Order of two Bloch levels at Y in an orthorhombic lattice with space group Pnnn

A particle in the infinite continuum has H = −∇² + V, with

V = 0.3 C₁ − 0.3 C₂ + 0.5 C₃
C₁ = sin x sin z
C₂ = sin x sin y
C₃ = cos x cos y cos z

The coordinates are the phases bᵢ·r of the cell's reciprocal basis, so ∇² = ∂x² + 1.5∂y² + 0.5∂z², with energies in units of ħ²b₁²/2m. Reciprocal vectors G = (h, j, l) have integer entries, and |G|² = h² + 1.5j² + 0.5l².

At Bloch vector k = (0, 1/2, 0), sector A is odd under (x, y, z) → (−x + π, −y + π, z) and (−x + π, y, −z + π). Sector B is odd under (−x + π, −y + π, z) and (x, −y + π, −z + π). Bound their lowest levels, E_A and E_B, and Δ = E_B − E_A.

Bounds and percentage ranges are rounded outwards (lower limits down, upper ones up), and each term in a sum's upper bound is rounded up. Percentages, and bounds on Δ for this V, come from the printed numbers.

Term by term V ≥ −(0.3×1 + 0.3×1 + 0.5×1) = −1.1, and subdividing the cell proves V ≥ v = −0.601.

Sector A has symmetrized waves of kinetic energy 0.875, 1.375, 1.875, …, of which eleven are needed.

function | kinetic energy t | mean square
f₁ = cos(y/2) cos z − sin(y/2) cos z | 0.875 | 1/2
f₂ = cos x cos(y/2) + cos x sin(y/2) | 1.375 | 1/2
f₃ = sin(x + z) sin(y/2) − sin(x − z) cos(y/2) | 1.875 | 1/2
f₄ = sin(x + z) cos(y/2) − sin(x − z) sin(y/2) | 1.875 | 1/2
f₅ = cos(x + 2z) cos(y/2) + cos(x − 2z) sin(y/2) | 3.375 | 1/2
f₆ = cos(x + 2z) sin(y/2) + cos(x − 2z) cos(y/2) | 3.375 | 1/2
f₇ = cos x cos(3y/2) − cos x sin(3y/2) | 4.375 | 1/2
f₈ = sin(x + z) sin(3y/2) + sin(x − z) cos(3y/2) | 4.875 | 1/2
f₉ = sin(x + z) cos(3y/2) + sin(x − z) sin(3y/2) | 4.875 | 1/2
f₁₀ = cos(x + 2z) cos(3y/2) − cos(x − 2z) sin(3y/2) | 6.375 | 1/2
f₁₁ = cos(x + 2z) sin(3y/2) − cos(x − 2z) cos(3y/2) | 6.375 | 1/2

C₁f₁ = −(1/4) f₅ + (1/4) f₆
C₂f₁ = (1/4) f₃ − (1/4) f₄ + (1/4) f₈ + (1/4) f₉
C₃f₁ = (1/4) f₂ + (1/8) f₅ + (1/8) f₆ + (1/4) f₇ + (1/8) f₁₀ − (1/8) f₁₁
Vf₁ = 0.125 f₂ − 0.075 f₃ + 0.075 f₄ − 0.0125 f₅ + 0.1375 f₆ + 0.125 f₇ − 0.075 f₈ − 0.075 f₉ + 0.0625 f₁₀ − 0.0625 f₁₁

So f₁ has energy θ = 0.875, and squared couplings (after normalization) w₂ = 0.125² = 0.015625, w₃ = 0.075² = 0.005625, w₄ = 0.075² = 0.005625, w₅ = 0.0125² = 1/6400, w₆ = 0.1375² = 121/6400, w₇ = 0.125² = 0.015625, w₈ = 0.075² = 0.005625, w₉ = 0.075² = 0.005625, w₁₀ = 0.0625² = 1/256 and w₁₁ = 0.0625² = 1/256. Orthogonal to f₁, H ≥ t + v ≥ 1.375 − 0.601 = 0.774. By the Schur complement, any E below 0.774 with Σ w/(t + v − E) ≤ θ − E is a lower bound. At E = 0.67 the sum is 0.015625/0.104 + 0.01125/0.604 + 0.0190625/2.104 + 0.015625/3.104 + 0.01125/3.604 + 0.0078125/5.104 ≤ 0.151 + 0.019 + 0.010 + 0.006 + 0.004 + 0.002 = 0.192, and θ − E = 0.205, so E_A ≥ 0.67. Temple's inequality gives nothing from f₁, since 0.774, the bound on the sector's second level, doesn't exceed θ. V averages 0 in f₂, so f₁ + u f₂ has energy (0.875 + 0.25 u + 1.375 u²)/(1 + u²), and u = −0.24 gives E_A ≤ 0.85.

Sector B starts at t = 0.375, 0.875, 1.375, …, of which seven are needed.

function | t | mean square
g₁ = cos(y/2) − sin(y/2) | 0.375 | 1
g₂ = sin x cos(y/2) − sin x sin(y/2) | 1.375 | 1/2
g₃ = cos(x + z) cos(y/2) + cos(x − z) sin(y/2) | 1.875 | 1/2
g₄ = cos(x + z) sin(y/2) + cos(x − z) cos(y/2) | 1.875 | 1/2
g₅ = sin x cos(3y/2) + sin x sin(3y/2) | 4.375 | 1/2
g₆ = cos(x + z) cos(3y/2) − cos(x − z) sin(3y/2) | 4.875 | 1/2
g₇ = cos(x + z) sin(3y/2) − cos(x − z) cos(3y/2) | 4.875 | 1/2

C₁g₁ = −(1/2) g₃ + (1/2) g₄
C₂g₁ = −(1/2) g₂ + (1/2) g₅
C₃g₁ = (1/4) g₃ + (1/4) g₄ + (1/4) g₆ − (1/4) g₇
Vg₁ = 0.15 g₂ − 0.025 g₃ + 0.275 g₄ − 0.15 g₅ + 0.125 g₆ − 0.125 g₇

Here θ = 0.375, and w₂ = 0.15²/2 = 0.01125, w₃ = 0.025²/2 = 0.0003125, w₄ = 0.275²/2 = 0.0378125, w₅ = 0.15²/2 = 0.01125, w₆ = 0.125²/2 = 0.0078125 and w₇ = 0.125²/2 = 0.0078125. E must stay below 0.875 − 0.601 = 0.274. At E = 0.27 the sum is 0.01125/0.504 + 0.038125/1.004 + 0.01125/3.504 + 0.015625/4.004 ≤ 0.023 + 0.038 + 0.004 + 0.004 = 0.069, and θ − E = 0.105, so E_B ≥ 0.27. Temple fails, as 0.274 ≤ θ. V averages 0 in g₄, so g₁ + u g₄ has energy (0.375 + 0.275 u + 0.9375 u²)/(1 + 0.5 u²), and u = −0.18 gives E_B ≤ 0.36.

So far −0.58 ≤ Δ ≤ −0.31, which already puts B lower. Now let P project on a sector's n functions of least kinetic energy, listed above or not. Ritz's upper bound ignores the rest. Schur's lower bound keeps the couplings to them, but lowers V to −0.601 among them. Aronszajn's lowers W = V + 0.601 ≥ 0 to WP(PWP)⁻¹PW, and also bounds the second level, which Temple's inequality needs.

sector | n | Ritz (upper) | Schur | Aronszajn | Temple | (upper − best lower)/splitting | time
A | 1 | 0.88 | 0.67 | 0.69 | −0.66 | 39% | 4 ms
A | 4 | 0.836 | 0.815 | 0.816 | 0.738 | 4.1% | 5 ms
A | 10 | 0.8238 | 0.8187 | 0.8188 | 0.7872 | 1.0% | 6 ms
A | 22 | 0.81965 | 0.81936 | 0.81937 | 0.81652 | 0.057% | 6 ms
A | 55 | 0.8193977 | 0.8193919 | 0.8193920 | 0.8192727 | 0.0012% | 11 ms
B | 1 | 0.38 | 0.27 | 0.27 | no bound | 23% | 4 ms
B | 3 | 0.364 | 0.315 | 0.319 | 0.214 | 9.2% | 4 ms
B | 9 | 0.3381 | 0.3306 | 0.3308 | 0.2800 | 1.5% | 5 ms
B | 20 | 0.33181 | 0.33163 | 0.33164 | 0.32956 | 0.035% | 7 ms
B | 45 | 0.3316571 | 0.3316531 | 0.3316531 | 0.3315564 | 0.00082% | 10 ms

Hence −0.4877446 ≤ Δ ≤ −0.4877349, and B is lower. Among all the levels at this k (uncertified), E_A is shared by bands 5 and 6 and E_B is shared by bands 1 and 2.

First-order perturbation theory gives Δ = −0.5. Second order gives 0.875 − 0.015625/0.5 − 0.01125/1 − 0.0190625/2.5 − 0.015625/3.5 − 0.01125/4 − 0.0078125/5.5 ≈ 0.816178 for A, which is provably too low, by about 0.66% of |Δ|. For B it gives 0.375 − 0.01125/1 − 0.038125/1.5 − 0.01125/4 − 0.015625/4.5 ≈ 0.332049, which is provably too high, by 0.080% to 0.082% of |Δ|.

By Hellmann–Feynman, ⟨C⟩ is a level's slope in that term's amplitude. Every term has mean 0 in f₁ and g₁. The means in the converged states are uncertified, and the last column is proved.

term | mean in state A | in state B | Δ without the term
C₁ | −0.03 | −0.10 | [−0.477, −0.476]
C₂ | 0.08 | 0.10 | [−0.486, −0.485]
C₃ | −0.14 | −0.05 | [−0.512, −0.511]